A strict-correlation bound on the ground state of five electrons hopping on 12 sites of a square lattice

A finite lattice model has five spin-polarized electrons, at most one per site. The sites are A (3,0), B (0,1), C (1,1), D (2,1), E (3,1), F (0,2), G (1,2), H (2,2), J (3,2), K (4,2), L (0,3), M (1,3):

        A
  B C D E
  F G H J K
  L M

The Coulomb pair energy 100/r is rounded to w = 100, 71, 50, 45, 35, 33, 32, 28, 25, 24, 24 at squared distances r² = 1, 2, 4, 5, 8, 9, 10, 13, 16, 17, 18. A trap 30r² around H gives the rounded site energies v = A 150, B 150, C 60, D 30, E 60, F 120, G 30, H 0, J 30, K 120, L 150, M 60. With n_i counting the particles on site i, the Hamiltonian is Ĥ = T + Σ v_i n_i + W, where W is the total repulsion and T hops with amplitude −t = −15 along the bonds AE, BC, BF, CD, CG, DE, DH, EJ, FG, FL, GH, GM, HJ, JK, LM. E₀ is its lowest eigenvalue.

Bounds are rounded outwards (lower ones down, upper ones up). Gaps come from the printed numbers.

The pair energies are
   B   C   D   E   F   G   H   J   K   L   M
A 32  45  71 100  28  35  45  50  45  24  28
B    100  50  33 100  71  45  32  24  50  45
C        100  50  71 100  71  45  32  45  50
D            100  45  71 100  71  45  35  45
E                 32  45  71 100  71  28  35
F                    100  50  33  25 100  71
G                        100  50  33  71 100
H                            100  50  45  71
J                                100  32  45
K                                     24  32
L                                        100

Upper bounds. Without hopping, the best configuration (list of occupied sites) is CEHKM, with repulsion 50 + 71 + 32 + 50 + 71 + 71 + 35 + 50 + 71 + 32 = 533 and site energy 300, so E₀ ≤ 833. A trial vector from diagonalizing 792 states gives E₀ ≤ 777.04, with ⟨n⟩ = A 0.18, B 0.17, C 0.71, D 0.18, E 0.69, F 0.06, G 0.17, H 0.85, J 0.39, K 0.65, L 0.09, M 0.86. Gaps are relative to the 55.96 that hopping gains.

Lower bounds. For any potential u, Ĥ = (T + Σ (v_i + u_i) n_i) + (W − Σ u_i n_i). The first part describes free fermions, and is at least the sum of its lowest filled levels, which are rounded down here. The second is classical, and is at least its minimum over the 792 configurations.
1. Take u = 0. The filled levels sum to −17.86 + 18.53 + 24.75 + 30.78 + 58.99 = 115.19. The classical minimum is 384, at ABHKL. So E₀ ≥ 499.19 (gap 497%).
2. Take u = −v, which leaves bare hopping. The filled levels sum to −42.39 − 31.03 − 17.93 − 13.31 − 10.83 = −115.49. The classical minimum is 533 + 300 = 833, at CEHKM. So E₀ ≥ 717.51 (gap 106%).
3. Take the mean field of the trial occupations, Σ_{j≠i} w_ij ⟨n_j⟩, rounded and shifted: u = (31, 27, 36, 151, 56, 52, 149, 81, 121, 1, 32, 0). The filled levels sum to 55.91 + 72.27 + 89.68 + 105.61 + 117.45 = 440.92. The classical minimum is 510 − 484 = 26, at ADGJL. So E₀ ≥ 466.92 (gap 554%).
4. Maximize over u, which is Kohn–Sham theory with the strictly correlated functional, and round: u = (0, 17, 76, 113, 80, 43, 119, 143, 119, 22, 2, 55). The filled levels sum to 99.10 + 108.41 + 121.56 + 131.36 + 137.82 = 598.25. The classical minimum is 538 − 381 = 157, at ACFHJ (tied with 10 others). So E₀ ≥ 755.25 (gap 39%).

Before u is rounded, mixtures of the free ground states and of the classical minima share one density, A 0.24, B 0.16, C 0.63, D 0.37, E 0.59, F 0.12, G 0.28, H 0.64, J 0.41, K 0.62, L 0.13, M 0.82 (uncertified; rounding makes them total 5.01). The determinant of the filled levels is itself a trial state, with energy at most 790.1. The gap of 21.79 has two sources: the trial vector lies 6.82 above step 4's sum of levels and 14.97 above its classical minimum. Eight of the vector's likeliest configurations are
configuration | repulsion W | Σu | W − Σu above its minimum | probability
CEHKM | 533 | 376 | 0 | 0.259
CEHJM | 638 | 473 | 8 | 0.105
ACHKM | 469 | 296 | 16 | 0.048
BEHKM | 477 | 317 | 3 | 0.048
ACHJM | 550 | 393 | 0 | 0.044
CEHKL | 487 | 323 | 7 | 0.027
CDHKM | 596 | 409 | 30 | 0.026
BEHJM | 577 | 414 | 6 | 0.024

Changing the hopping, with u optimized anew and each gap relative to that hopping's gain:
t | E₀ ≥, with u = 0 | E₀ ≥, best u | E₀ ≤ | gap
2 | 533.2 | 829.19 | 831.69 | 191%
5 | 529.3 | 815.99 | 825.03 | 113%
15 | 499.1 | 755.25 | 777.04 | 39%
20 | 478.0 | 721.14 | 746.01 | 29%
50 | 311.7 | 500.73 | 534.08 | 11%
200 | −779.7 | −644.66 | −606.33 | 2.7%